A donor with mass ratio 0.1, m = 1: a lower bound from the local energy, built term by term

An electron moves at distance r from a charge 1 fixed at the origin, and at distance ρ from the z axis. Its mass is 0.1 along z and 1 across, so throughout, the z terms of ∇² and of products of gradients are divided by 0.1. E is the lowest level with angular momentum 1 about the z axis. In the crystal's effective atomic units
  H = −∇²/2 + V, with V = −1/r.
A large variational calculation gives E ≈ −0.0667521 (computed), and the continuum for this symmetry starts at 0. The task is to prove a lower bound without a basis set.

The configurations are 0 ≤ ρ ≤ r. The lowest state is unique and has no nodes beyond those that its symmetry forces, so it is χ times a function of r and ρ, where χ = x + iy. As ∇²χ = 0, ∇²(χf) = χΔf, where Δf = ∇²f + 2∇χ·∇f/χ. Then
  |∇r|² = 10 − 9ρ²/r², |∇ρ|² = 1, ∇r·∇ρ = ρ/r, Δr = 4/r + 9ρ²/r³, Δρ = 3/ρ.

The local energy of φ = χ exp(−S) is
  W = Hφ/φ = V + ΔS/2 − |∇S|²/2.
For any state ψ of this form, integration by parts gives ⟨ψ|H − W|ψ⟩ = ∫|∇ψ − ψ∇φ/φ|²/2 ≥ 0, so E ≥ inf W (Barta's inequality). Here S must be finite inside the region. It may have cusps, but no kink across a surface, which would add a delta function to W. W is concave in the coefficients of S, so optimizing them is a convex problem with one constraint for each configuration, and only a few constraints are active. Adding a multiple of f to S changes W at the rate Δf/2 − ∇S·∇f. It can raise the best bound by at most its coefficient times the sum of these rates, weighted by the active constraints' Lagrange multipliers. Limits are for ε → 0⁺. Where W diverges, the constraint is that its leading coefficient is not negative, and the rates are those of that coefficient. The rates use the printed coefficients. Multipliers and optimized values are only computed. The multipliers add up to 1, apart from those where W diverges, and negligible ones are left out. “Proved” means that W ≥ the bound, with its denominators cleared, was verified rigorously for all configurations by Bernstein subdivision. Proved bounds are rounded down, and the gaps and their percentages come from the bounds and E as printed.

Start with S = αr, for which
  W = (2α − 1)/r + 9αρ²/(2r³) − 5α² + 9α²ρ²/(2r²).
With α = 0.5, E ≥ −1.25 is proved, which leaves a gap of 1.2 to the computed E.
At the optimum, the active constraints are:
  (1) r = 10, ρ = 0 (along the axis): W = −5α² + α/5 − 1/10, multiplier 1
  (2) r = ε, ρ = 0 (at the origin, along the axis): εW → 2α − 1, multiplier 2.4
Constraint (1) lies on ρ = 0, where
  W = (2α − 1)/r − 5α².

Each new term comes from a scan of simple ones, with constants sized from the variational wave function. Every candidate in turn is added, with all the coefficients roughly optimized, and one is picked by how much of the gap it closes, with a penalty for a long Δf. The other candidates shown are sampled afterwards, favouring those that gain, but leaving out any that beat it or nearly tie. Pairs of the candidates shown are tried too, though some may be skipped. A pair is kept only if it looks clearly better than those tried that include the term picked and have no tiny coefficient. The search also tries dropping a term that it added earlier, or changing any constant in it. These tries are reported only when they are adopted.

Round 1. About 60 candidates are tried for a term βf, including these:
  f = ρ, Δf = 3/ρ. It makes εW → 3β/2 at r = 10 + ε, ρ = ε, so β ≥ 0.
  f = ρ²/(3 + r), Δf = 8/(3 + r) − 8ρ²/(r(3 + r)²) − 9ρ⁴/(r³(3 + r)²) − 18ρ⁴/(r²(3 + r)³) + 20ρ²/(3 + r)³.
  f = ρ²/(r(30 + r)), Δf = 8/(r(30 + r)) + 12ρ²/(r³(30 + r)) − 27ρ⁴/(r⁵(30 + r)) + 12ρ²/(r²(30 + r)²) − 27ρ⁴/(r⁴(30 + r)²) + 20ρ²/(r(30 + r)³) − 18ρ⁴/(r³(30 + r)³).
  f = ρ², Δf = 8. It makes ε²W → −2β² at r = 1/ε, ρ = 1/ε, so β = 0.
  f = r²/(50 + r²), Δf = 200(350 − 13r² + 18ρ²)/(50 + r²)³.
With all the coefficients optimized again:
  f | rates at (1), (2) | weighted sum | best β | bound
  ρ | +∞, +∞ | +∞ | 0.30 | −0.09
  ρ²/(3 + r) | 0.31, 0 | 0.31 | no gain (meaning under about 1% of what is left to gain)
  ρ²/(r(30 + r)) | 0.01, 0.13 | 0.32 | 4.1 | −0.27
  r²/(50 + r²) | −0.25, 0 | −0.25 | no gain
Keep ρ, so that S = αr + βρ.
With β = 0.3 and α = 0.09, E ≥ −0.091 is proved, which leaves a gap of 0.024.
At the optimum, the active constraints are:
  (1) r = 1.6/ε, ρ = 0.6/ε (far away, at 22° to the axis): W → −559α²/128 − 3αβ/8 − β²/2, multiplier 1
  (2) r = 1.22ε, ρ = ε (at the origin, at 55° to the axis): the coefficient of 1/ε in W, multiplier 0.22

Round 2. About 60 candidates are tried for a term γf, including these:
  f = ρ²/(50 + ρ²), Δf = 20000/(50 + ρ²)³.
  f = r²/(30 + r), Δf = 28/(30 + r) − 44r/(30 + r)² + 27ρ²/(r(30 + r)²) + 20r²/(30 + r)³ − 18ρ²/(30 + r)³.
  f = ρ²/(30 + r), Δf = 8/(30 + r) − 8ρ²/(r(30 + r)²) − 9ρ⁴/(r³(30 + r)²) − 18ρ⁴/(r²(30 + r)³) + 20ρ²/(30 + r)³.
  f = ρ²/(20 + ρ²), Δf = 3200/(20 + ρ²)³.
With all the coefficients optimized again:
  f | rates at (1), (2) | weighted sum | best γ | bound
  ρ²/(50 + ρ²) | 0, 0 | 0 | no gain
  r²/(30 + r) | −0.90, 0 | −0.9 | −0.0086 | −0.0842
  ρ²/(30 + r) | −0.12, 0 | −0.12 | −0.047 | −0.0859
  ρ²/(20 + ρ²) | 0, 0 | 0 | no gain
Keep r²/(30 + r), so that S = αr + βρ + γr²/(30 + r).
With γ = −0.008, β = 0.28 and α = 0.098, E ≥ −0.0843 is proved, which leaves a gap of 0.018.
At the optimum, the active constraints are:
  (1) r = 5.1, ρ = 3.7 (at 47° to the axis): multiplier 0.86
  (2) r = 1.5/ε, ρ = 0.5/ε (far away, at 19° to the axis): W → −9α²/2 − αβ/3 − 9αγ − β²/2 − βγ/3 − 9γ²/2, multiplier 0.14

Round 3. About 60 candidates are tried for a term δf, including these:
  f = ρ³/(3 + r)², Δf = 15ρ/(3 + r)² − 20ρ³/(r(3 + r)³) − 18ρ⁵/(r³(3 + r)³) − 54ρ⁵/(r²(3 + r)⁴) + 60ρ³/(3 + r)⁴.
  f = ρ²/(3 + r)², Δf = 8/(3 + r)² − 16ρ²/(r(3 + r)³) − 18ρ⁴/(r³(3 + r)³) − 54ρ⁴/(r²(3 + r)⁴) + 60ρ²/(3 + r)⁴.
  f = ρ². It makes ε²W → −2δ² at r = 1/ε, ρ = 1/ε, so δ = 0.
  f = ρ⁴/(300 + r²), Δf = 24ρ²/(300 + r²) − 44ρ⁴/(300 + r²)² + 80r²ρ⁴/(300 + r²)³ − 72ρ⁶/(300 + r²)³. It makes ε²W → −2δ² at r = 1/ε, ρ = 1/ε, so δ = 0.
  f = ρ³/r², Δf = 15ρ/r² + 40ρ³/r⁴ − 72ρ⁵/r⁶.
  f = ρ⁴/(100 + r²), Δf = 24ρ²/(100 + r²) − 44ρ⁴/(100 + r²)² + 80r²ρ⁴/(100 + r²)³ − 72ρ⁶/(100 + r²)³. It makes ε²W → −2δ² at r = 1/ε, ρ = 1/ε, so δ = 0.
  f = ρ⁴/r³, Δf = 24ρ²/r³ + 84ρ⁴/r⁵ − 135ρ⁶/r⁷.
With all the coefficients optimized again:
  f | rates at (1), (2) | weighted sum | best δ | bound
  ρ³/(3 + r)² | 0.25, −0.036 | 0.21 | 0.030 | −0.0789
  ρ²/(3 + r)² | 0.044, 0 | 0.038 | 0.32 | −0.0757
  ρ³/r² | 1.1, −0.036 | 0.94 | 0.012 | −0.0769
  ρ⁴/r³ | 1.6, −0.012 | 1.4 | 0.0069 | −0.0786
Some of their pairs, including the one that looked best, as δf + ηg:
  f | g | best δ, η | bound
  ρ²/(3 + r)² | ρ³/r² | 0.21, 0.0039 | −0.0755
  ρ³/(3 + r)² | ρ³/r² | 0.017, 0.0092 | −0.0746
  ρ³/r² | ρ⁴/r³ | 0.062, −0.030 | −0.0725
  ρ³/(3 + r)² | ρ²/(3 + r)² | 0.015, 0.23 | −0.0751
Keep ρ³/r² and ρ⁴/r³, so that S = αr + βρ + γr²/(30 + r) + δρ³/r² + ηρ⁴/r³.
With η = −0.03, δ = 0.063, γ = −0.04, β = 0.19 and α = 0.134, E ≥ −0.0729 is proved, which leaves a gap of 0.0061.
At the optimum, the active constraints are:
  (1) r = 10.9, ρ = 5.5 (at 30° to the axis): multiplier 0.58
  (2) r = 4.6, ρ = 4.3 (at 69° to the axis): multiplier 0.42

Round 4. About 55 candidates are tried for a term ζf, including these:
  f = ρ⁴/(100 + r²). It makes ε²W → −2ζ² at r = 1/ε, ρ = 1/ε, so ζ = 0.
  f = ρ⁴/(50 + r²), Δf = 24ρ²/(50 + r²) − 44ρ⁴/(50 + r²)² + 80r²ρ⁴/(50 + r²)³ − 72ρ⁶/(50 + r²)³. It makes ε²W → −2ζ² at r = 1/ε, ρ = 1/ε, so ζ = 0.
  f = ρ⁴/(r³(30 + r)), Δf = 24ρ²/(r³(30 + r)) + 84ρ⁴/(r⁵(30 + r)) − 135ρ⁶/(r⁷(30 + r)) + 48ρ⁴/(r⁴(30 + r)²) − 63ρ⁶/(r⁶(30 + r)²) + 20ρ⁴/(r³(30 + r)³) − 18ρ⁶/(r⁵(30 + r)³).
  f = r/(200 + ρ²), Δf = 4/(r(200 + ρ²)) + 9ρ²/(r³(200 + ρ²)) − 8r/(200 + ρ²)² − 4ρ²/(r(200 + ρ²)²) + 8rρ²/(200 + ρ²)³. It makes ε²W → −ζ²/40500000 at r = 1/ε + 10, ρ = 10, so ζ = 0.
  f = ln(200 + ρ²), Δf = 8/(200 + ρ²) − 4ρ²/(200 + ρ²)².
  f = ρ³/(10 + r)², Δf = 15ρ/(10 + r)² − 20ρ³/(r(10 + r)³) − 18ρ⁵/(r³(10 + r)³) − 54ρ⁵/(r²(10 + r)⁴) + 60ρ³/(10 + r)⁴.
  f = ln(50 + r²), Δf = 28/(50 + r²) − 40r²/(50 + r²)² + 36ρ²/(50 + r²)².
With all the coefficients optimized again:
  f | rates at (1), (2) | weighted sum | best ζ | bound
  ρ⁴/(r³(30 + r)) | 0.0125, −0.0200 | −0.0012 | −0.94 | −0.0718
  ln(200 + ρ²) | 0.0031, 0.0041 | 0.0035 | 0.55 | −0.0709
  ρ³/(10 + r)² | 0.070, −0.0034 | 0.039 | 0.035 | −0.0713
  ln(50 + r²) | −0.101, 0.123 | −0.0069 | −0.078 | −0.0722
Keep ln(200 + ρ²), so that S = αr + βρ + γr²/(30 + r) + δρ³/r² + ηρ⁴/r³ + ζ ln(200 + ρ²).
With ζ = 0.6, η = −0.03, δ = 0.063, γ = −0.05, β = 0.1633 and α = 0.1371, E ≥ −0.071 is proved, which leaves a gap of 0.0042.
At the optimum, the active constraints are:
  (1) r = 9.5, ρ = 4.7 (at 30° to the axis): multiplier 0.55
  (2) r = 8.3, ρ = 7.7 (at 68° to the axis): multiplier 0.44
  (3) r = 0.431, ρ = 0.41 (at 72° to the axis): multiplier 0.01

Round 5. About 55 candidates are tried for a term κf, including these:
  f = ρ²/(3 + r).
  f = ρ²/(r(10 + r)), Δf = 8/(r(10 + r)) + 12ρ²/(r³(10 + r)) − 27ρ⁴/(r⁵(10 + r)) + 12ρ²/(r²(10 + r)²) − 27ρ⁴/(r⁴(10 + r)²) + 20ρ²/(r(10 + r)³) − 18ρ⁴/(r³(10 + r)³).
  f = ρ⁴/r², Δf = 24ρ²/r² + 36ρ⁴/r⁴ − 72ρ⁶/r⁶. It makes ε²W → −2κ² at r = 1/ε, ρ = 1/ε, so κ = 0.
  f = ρ⁴/(30 + r)³, Δf = 24ρ²/(30 + r)³ − 36ρ⁴/(r(30 + r)⁴) − 27ρ⁶/(r³(30 + r)⁴) − 108ρ⁶/(r²(30 + r)⁵) + 120ρ⁴/(30 + r)⁵.
  f = ln(50 + r²).
  f = r², Δf = 28. It makes ε²W → −20κ² at r = 1/ε + 10, ρ = 10, so κ = 0.
The rates are left out, because not all their weighted sums are reliable.
With all the coefficients optimized again:
  f | best κ | bound
  ρ²/(3 + r) | 0.016 | −0.0708
  ρ²/(r(10 + r)) | 0.35 | −0.0707
  ρ⁴/(30 + r)³ | no gain
  ln(50 + r²) | −0.029 | −0.0703
Some of their pairs, including the one that looked best, as κf + νg:
  f | g | best κ, ν | bound
  ρ²/(3 + r) | ρ²/(r(10 + r)) | 0.095, 1.7 | −0.0690
  ρ²/(r(10 + r)) | ln(50 + r²) | 0.16, −0.030 | −0.0702
  ρ²/(3 + r) | ln(50 + r²) | 0.012, −0.024 | −0.0701
  ρ²/(r(10 + r)) | ρ⁴/(30 + r)³ | 0.36, 0.023 | −0.0707
Keep ρ²/(3 + r) and ρ²/(r(10 + r)), so that S = αr + βρ + γr²/(30 + r) + δρ³/r² + ηρ⁴/r³ + ζ ln(200 + ρ²) + κρ²/(3 + r) + νρ²/(r(10 + r)).
With ν = 1.7, κ = 0.1, ζ = 1.4, η = 0.02, δ = −0.0953, γ = −0.073, β = 0.0416 and α = 0.167, E ≥ −0.0691 is proved, which leaves a gap of 0.0023.
At the optimum, the active constraints are:
  (1) r = 6.32, ρ = 6 (at 72° to the axis): multiplier 0.42
  (2) r = 17, ρ = 9.9 (at 36° to the axis): multiplier 0.33
  (3) r = 6.8, ρ = 2.8 (at 24° to the axis): multiplier 0.18
  (4) r = 4.1, ρ = 3.3 (at 54° to the axis): multiplier 0.06
  (5) r = 7, ρ = 7 (perpendicular to the axis): multiplier 0.01
  (6) r = 1.34ε, ρ = ε (at the origin, at 48° to the axis): the coefficient of 1/ε in W, multiplier 0.0083

Round 6. About 45 candidates are tried for a term τf, including these:
  f = ρ²/(30 + r).
  f = ρ⁴/(50 + r²). It makes ε²W → −2τ² at r = 1/ε, ρ = 1/ε, so τ = 0.
  f = ρ³/r, Δf = 15ρ/r + 10ρ³/r³ − 27ρ⁵/r⁵. It makes ε²W → −2τ² at r = 1/ε, ρ = 1/ε, so τ = 0.
  f = ρ⁴/(r³(3 + r)), Δf = 24ρ²/(r³(3 + r)) + 84ρ⁴/(r⁵(3 + r)) − 135ρ⁶/(r⁷(3 + r)) + 48ρ⁴/(r⁴(3 + r)²) − 63ρ⁶/(r⁶(3 + r)²) + 20ρ⁴/(r³(3 + r)³) − 18ρ⁶/(r⁵(3 + r)³).
With all the coefficients optimized again:
  f | rates at (1), (2), (3), (4), (5), (6) | weighted sum | best τ | bound
  ρ²/(30 + r) | −0.022, −0.0061, 0.078, 0.048, −0.050, 0 | 0.0052 | 0.19 | −0.06814
  ρ⁴/(r³(3 + r)) | −0.099, 0.030, 0.057, 0.33, −0.27, 2.0 | 0.012 | 0.037 | −0.06863
Keep ρ²/(30 + r), so that S = αr + βρ + γr²/(30 + r) + δρ³/r² + ηρ⁴/r³ + ζ ln(200 + ρ²) + κρ²/(3 + r) + νρ²/(r(10 + r)) + τρ²/(30 + r).
With τ = 0.2, ν = 1.8, κ = 0.077, ζ = 0.5, η = 0.023, δ = −0.10205, γ = −0.056, β = 0.048 and α = 0.1608, E ≥ −0.06821 is proved, which leaves a gap of 0.0015.

In all, S = 0.1608r + 0.048ρ − 0.056r²/(30 + r) − 0.10205ρ³/r² + 0.023ρ⁴/r³ + 0.5 ln(200 + ρ²) + 0.077ρ²/(3 + r) + 1.8ρ²/(r(10 + r)) + 0.2ρ²/(30 + r)
gives E ≥ −0.06821. The gap is 0.12% of the first one, and 2.2% of the binding energy. Optimized, all the terms give −0.06814, and leaving out one that was added earlier would give:
  without ρ: −0.0690
  without r²/(30 + r): −0.0814
  without ρ³/r²: −0.0693
  without ρ⁴/r³: −0.0688
  without ln(200 + ρ²): −0.0695
  without ρ²/(3 + r): −0.0706
  without ρ²/(r(10 + r)): −0.0707